Delsarte–Yudin bounds for 69 particles on the sphere S³ with the long-range repulsion −r

N = 69 classical particles lie on the unit sphere in ℝ⁴, and r is the chord between two. The energy E sums −r over all 2346 pairs, and E₀ is its minimum.

Bounds are rounded outwards (lower ones down, upper ones up). Gaps come from the printed bounds, and shares of the gap are rounded so that they add up.

With t = x·y = 1 − r²/2, a pair has f(t) = −(2 − 2t)^(1/2). The zonal polynomials of S³ are P₁ = t, P₂ = (4t² − 1)/3, P₃ = 2t³ − t, P₄ = (16t⁴ − 12t² + 1)/5, P₅ = (16t⁵ − 16t³ + 3t)/3, P₆ = (64t⁶ − 80t⁴ + 24t² − 1)/7, P₇ = 16t⁷ − 24t⁵ + 10t³ − t, … By the addition theorem, each structure factor S_k = 1 + (2/69) Σ_pairs P_k(t) is a sum of squares. For h = Σ c_k P_k,
E = 2380.5 c₀ − 34.5 h(1) + Σ_pairs (f − h) + 34.5 Σ_(k≥1) c_k S_k,
so E₀ ≥ 2380.5 c₀ − 34.5 h(1) if h ≤ f and c₁, c₂, … ≥ 0.

Where should h touch f? The uniform moments are ⟨t^j⟩ = 0, 1/4, 0, 1/8, 0, 5/64, 0, 7/128, 0, … If S₁ to S_m vanished, a particle's 68 partners would have Σ t^j = 69⟨t^j⟩ − 1 = −1, 65/4, −1, 61/8, −1, 281/64, −1, 355/128, −1, … up to j = m. Rule m, the Gauss or Radau quadrature for these sums, puts w partners at each root t of a polynomial. As f's derivatives are nonnegative, its Hermite interpolant there is an h ≤ f. Each has c_k ≥ 0, and proves E₀ ≥ 34.5 Σ w f. The last column is the rule's own 1 + Σ w P_(m+1)(t), which no real configuration can make negative. All entries are calculated from the unrounded t and w.
m | polynomial | t (w) | f(t) | lower bound | S_(m+1)
1 | 68t + 1 | −0.015 (68) | −1.425 | −3343 | −22
2 | (t + 1)(268t − 61) | −1 (13.42), 0.228 (54.58) | −2.000, −1.243 | −3266.5 | −24
3 | 256t² + 12t − 61 | −0.512 (33.39), 0.465 (34.61) | −1.739, −1.034 | −3238.2 | −12
4 | (t + 1)(366t² − 98t − 61) | −1 (4.71), −0.296 (37.19), 0.564 (26.1) | −2.000, −1.610, −0.9343 | −3231.76 | −12
5 | 110t³ + 12t² − 51t − 2 | −0.719 (16.28), −0.039 (33.22), 0.649 (18.5) | −1.854, −1.442, −0.8381 | −3228.54 | −7.0
6 | (t + 1)(784t³ − 174t² − 294t + 29) | −1 (2.12), −0.562 (21.38), 0.096 (29.51), 0.689 (14.99) | −2.000, −1.768, −1.345, −0.7892 | −3227.587 | −6.4
7 | 624t⁴ + 160t³ − 408t² − 60t + 29 | −0.825 (8.42), −0.364 (22.65), 0.216 (24.52), 0.717 (12.41) | −1.910, −1.652, −1.252, −0.7526 | −3227.164 | −2.8
8 | (t + 1)(2320t⁴ + 32t³ − 1392t² − 12t + 87) | −1 (0.97), −0.730 (11.36), −0.271 (21.94), 0.262 (22.12), 0.725 (11.61) | −2.000, −1.860, −1.594, −1.215, −0.7414 | −3227.0814 | 0.29
At m = 9, 224t⁵ + 240t⁴ − 128t³ − 144t² + 6t + 9 has a root outside (−1, 1). Rule 8 has S₁₀ = 8.8, S₁₁ = −0.29, S₁₂ = −2.3, S₁₃ = 0.14, S₁₄ = 1.8.

For an explicit h of degree 7, round the nodes to −0.8, −0.8, −0.4, −0.4, 0.2, 0.2, 0.7, 0.7 (doubled where h is tangent). Calculated unrounded and shown to 6 decimals, f's divided differences are
order 0: −1.897367, −1.897367, −1.67332, −1.67332, −1.264911, −1.264911, −0.774597, −0.774597
order 1: 0.527046, 0.560116, 0.597614, 0.680682, 0.790569, 0.980629, 1.290994
order 2: 0.082675, 0.093745, 0.138446, 0.183146, 0.380119, 0.620731
order 3: 0.027674, 0.044701, 0.074501, 0.179066, 0.481225
order 4: 0.017027, 0.0298, 0.095059, 0.27469
order 5: 0.012774, 0.043506, 0.163301
order 6: 0.020488, 0.079864
order 7: 0.039584
h = −1.897367 + 0.527046(t + 0.8) + 0.082675(t + 0.8)² + 0.027674(t + 0.8)²(t + 0.4) + 0.017027(t + 0.8)²(t + 0.4)² + 0.012774(t + 0.8)²(t + 0.4)²(t − 0.2) + 0.020488(t + 0.8)²(t + 0.4)²(t − 0.2)² + 0.039584(t + 0.8)²(t + 0.4)²(t − 0.2)²(t − 0.7)
= −1.414281 + 0.707408t + 0.178408t² + 0.083932t³ + 0.038019t⁴ + 0.044249t⁵ + 0.071947t⁶ + 0.039584t⁷
= −1.359305 + 0.771861 P₁ + 0.185545 P₂ + 0.081408 P₃ + 0.039985 P₄ + 0.01943 P₅ + 0.007869 P₆ + 0.002474 P₇.
Here f − h = (t + 0.8)²(t + 0.4)²(t − 0.2)²(t − 0.7)² f⁽⁸⁾(ξ)/40320 ≥ 0, h(1) = −0.250733 and E₀ ≥ −3227.18.

Rule 8 violates S₁₁ ≥ 0. Linear programs go further, with h ≤ f proved in interval arithmetic.
degree | k > 8 held at S_k ≈ 0 | nearest shells t (w) with w ≥ 0.01, uncertified | lower bound | next S_k ≤ −0.002 (k ≤ 26) | seconds
11 | 11 | −0.269 (21.9), 0.262 (22.08), 0.725 (11.6) | −3227.0810 | S₁₂ = −2.6 | 0.04
12 | 11, 12 | −0.155 (12.61), 0.277 (20.73), 0.727 (11.44) | −3227.0716 | S₁₃ = −1.5 | 0.04
13 | 11, 12, 13 | −0.051 (9.29), 0.291 (19.24), 0.728 (11.33) | −3227.0663 | S₁₄ = −1.5 | 0.04
14 | 11, 12, 13, 14 | 0.04 (8.96), 0.307 (17.21), 0.728 (11.24) | −3227.0626 | S₁₅ = −0.68 | 0.05
26 | 11, 12, 13, 14, 15, 19, 22, 23 | 0.079 (9.1), 0.314 (16.05), 0.729 (11.21) | −3227.0616 | – | 0.07

The best of 1000 numerical descents has, numerically, 15 kinds of site, with t from −1 to 0.783. Its verified energy gives −3227.0616 ≤ E₀ ≤ −3227.0041. Random positions average −3186.15, so the correlation energy (the amount that the upper bound saves) is 40.85. Relative to the correlation energy, the gap is 284% at degree 1, 97% at 2, 27% at 3, 12% at 4, 3.8% at 5, 1.4% at 6, 0.39% at 7, 0.19% at 8, 0.19% at 11, 0.17% at 12, 0.15% at 13, 0.14% at 14 and 0.14% at 26.

Of the remaining gap of 0.0575, Σ (f − h) supplies 50.1% (all shares are uncertified, and from unrounded values). Here the trial's pairs are assigned to the relaxed optimum's nearest shell in t, for the first 7 of 9:
r | partners, relaxed | partners, trial | share of gap
0.737 | 11.2 | 11.74 | 44.5%
1.171 | 16.1 | 15.62 | 4.5%
1.357 | 9.10 | 9.22 | 0.2%
1.589 | 9.75 | 8.81 | 0.1%
1.634 | 9.25 | 9.68 | under 0.1%
1.792 | 4.08 | 5.65 | 0.1%
1.883 | 7.67 | 5.51 | 0.2%
The S_k supply 49.9%, with 13.1% from those that the next table leaves out. Forbidding P_k at degree 26 adds the last column to the relative gap. A 0 means zero within the solvers' tolerance.
k | c_k | relaxed S_k | trial S_k | share of gap | loss
1 | 0.773 | 0 | 4.2×10⁻¹⁰ | under 0.1% | 2400%
2 | 0.187 | 0 | 5.5×10⁻⁶ | 0.1% | 231%
6 | 0.0102 | 0 | 0.0052 | 3.2% | 3.3%
7 | 0.00393 | 0 | 0.0071 | 1.7% | 1.1%
8 | 0.000980 | 0 | 0.23 | 13.4% | 0.12%
9 | 0 | 1.5 | 2.6 | 0% | 0
10 | 0 | 6.2 | 3.6 | 0% | 0
11 | 0.000244 | 0 | 0.86 | 12.7% | 0.011%
12 | 0.000379 | 0 | 0.25 | 5.7% | 0.030%

No slack term can exceed the gap, so a ground state has every r ≥ 0.26 (by interval bounds on the last f − h; the trial's least is 0.658) and S₁ ≤ 0.0575/(34.5c₁) ≤ 0.0022, or |Σx| ≤ 0.39.